Ising model on the 1/5-depleted square lattice, with J₁, J₁′, J₂′ and Y

The infinite 1/5-depleted square lattice consists of the integer points (x, y) with x + 2y not divisible by 5, with metric R² = x² + y². Each site has a spin σ = ±1, and H = Σ J σᵢσⱼ + Σ Y σᵢσⱼσₖσₗ, counting each pair once, with couplings labelled by symmetry class. Y acts on every image of the 4-site cluster (1,0), (0,1), (1,1), (2,1) (1 per site).

class | R² | example | pairs per site
1 | 1 | (1,0) to (2,0) | 1
1′ | 1 | (0,1) to (1,1) | 1/2
2′ | 2 | (1,0) to (2,1), ends share 2 class-1 neighbours | 1/2

Bound the ground-state energy per site, E₀, for (J₁, J₁′, J₂′, Y) = (4, 1, 1, −1), (−4, −2, 3, 1), (−4, 3, 3, −2) and (−4, 1, 2, −1).

With spatial averages C = ⟨σᵢσⱼ⟩ and U = ⟨σᵢσⱼσₖσₗ⟩, the energy per site is E = J₁C₁ + (1/2)J₁′C₁′ + (1/2)J₂′C₂′ + YU. An inequality that holds in every state of a small cluster can be averaged over all the cluster's symmetry images. That makes it a linear constraint on these moments in any configuration, periodic or not. Below, a, b, c, … are the values on a cluster's sites, in order, and brackets give the classes of their pairs. Each step adds a constraint that the last optimum violates, and minimizes E again. The steps were picked from a wider search, with the final certificate known.

For (4, 1, 1, −1), E = 4C₁ + (1/2)C₁′ + (1/2)C₂′ − U. Term by term, E ≥ −6 at the moments (C₁, C₁′, C₂′, U) = (−1, −1, −1, 1).
On the right triangle a (1,0), b (2,0), c (1,1) [ab, ac in class 1; bc in 2′], ⟨(a+b+c)²⟩ = 3 + 4C₁ + 2C₂′ ≥ 1, as the sum is odd, so L₁ = 1 + 2C₁ + C₂′ ≥ 0. It was −2 at the last optimum; now linear programming gives E ≥ −5 at (−1, −1, 1, 1).
On the 4-site cluster a (1,0), b (0,1), c (1,1), d (2,1), add these lines, whose means follow the arrows:
  bc → C₁′
  −ad → −C₂′
  −abcd → −U
Over 2⁴ states the least sum is −1, so L₂ = 1 + C₁′ − C₂′ − U ≥ 0. It was −2; now E ≥ −4 at (−1, 1, 1, 1).
The certificate is E + 4 = L₁ + (1/2)L₂ + 2(1 + C₁) + (1/2)(1 − U), in which no term is negative. From above, a search of periodic cells suggests σ = −1 only where 2x − y ≡ 2, 3 mod 5 (4-site cell). Per cell 4 of 4, 0 of 2 and 0 of 2 pairs are antiparallel, which matches the optimum, so E₀ = −4.
Relative to the ordering energy (a uniformly random configuration’s energy minus this one’s), 4, the gap went 50%, 25%, 0, and dropping one constraint reopens it to 50% (L₁) or 25% (L₂). For general couplings the multipliers are (J₁′ + J₂′)/2 on L₁, J₁′/2 on L₂, J₁ − J₁′ − J₂′ on (1 + C₁) and (−J₁′ − 2Y)/2 on (1 − U). Varying J₁′ alone, the proof holds for 0 ≤ J₁′ ≤ 2. Above 2 the structure is beaten by σ = −1 only where x + y ≡ 0 mod 2 (8-site cell), with moments (−1, −1, 1, −1).

For (−4, −2, 3, 1), E = −4C₁ − C₁′ + (3/2)C₂′ + U. With L₁ and L₂, E ≥ −15/2 at (1, 1, −1, −1).
On the sites of L₁, (b+c−a)² ≥ 1 gives L₃ = 1 − 2C₁ + C₂′ ≥ 0. It was −2; now E ≥ −9/2 at (1, 1, 1, −1).
On the sites of L₂, add:
  −bc → −C₁′
  −ad → −C₂′
  abcd → U
Over 2⁴ states the least sum is −1, so L₄ = 1 − C₁′ − C₂′ + U ≥ 0. It was −2; now E ≥ −7/2 at (0, 1, −1, −1).
The certificate is E + 7/2 = 2L₃ + (1/2)L₄ + (1/2)(1 − C₁′) + (1/2)(1 + U). Take σ = −1 only where 3x + y ≡ 1, 2, 3, 4 mod 10 (8-site cell). Per cell 4 of 8, 0 of 4 and 4 of 4 pairs are antiparallel, which matches the optimum, so E₀ = −7/2.
Relative to the ordering energy, 7/2, the gap went 114%, 29%, 0, and dropping one constraint reopens it to 114% (L₃) or 29% (L₄). The simpler choice of σ = +1 everywhere has moments (1, 1, 1, 1), so the certificate's nonzero term is 1 + U = 2, and it lies (1/2)·2 = 1 above the lower bound.

For (−4, 3, 3, −2), E = −4C₁ + (3/2)C₁′ + (3/2)C₂′ − 2U. With L₁ to L₄, E ≥ −5 at (0, −1, −1, 1).
The certificate is E + 5 = (1/2)L₂ + 2L₃ + (1 + C₁′) + (3/2)(1 − U). Take σ = −1 only where 2x − y ≡ 3, 4 mod 5 (4-site cell). Per cell 2 of 4, 2 of 2 and 2 of 2 pairs are antiparallel, which matches the optimum, so E₀ = −5.
Relative to the ordering energy, 5, dropping one constraint reopens the gap to 20% (L₂) or 80% (L₃). For general couplings the multipliers are (−J₁ − J₂′)/2 on L₂, −J₁/2 on L₃, (J₁ + J₁′ + J₂′)/2 on (1 + C₁′) and (J₁ + J₂′ − 2Y)/2 on (1 − U). Varying Y alone, the proof holds for Y ≤ −1/2. Above −1/2 the structure is beaten by σ = −1 only where 3x + y ≡ 1, 2, 8, 9 mod 10 (8-site cell), with moments (1, −1, 1, −1).

For (−4, 1, 2, −1), E = −4C₁ + (1/2)C₁′ + C₂′ − U. With L₁ to L₄, E ≥ −7/2 at (1, 1, 1, 1).
The certificate is E + 7/2 = (1/2)L₂ + (3/2)L₃ + (1 − C₁) + (1/2)(1 − U). Take σ = +1 everywhere. Per cell 0 of 4, 0 of 2 and 0 of 2 pairs are antiparallel, which matches the optimum, so E₀ = −7/2.
Relative to the ordering energy, 7/2, dropping one constraint reopens the gap to 29% (L₂) or 86% (L₃). As C₁′ = 1 + L₂ + L₃ − 2(1 − C₁) − (1 − U), and C₁′ ≤ 1 always, any configuration within ε of E₀ has 1 − 2ε ≤ C₁′ ≤ 1.

The searches whose results were kept took 0.4 s.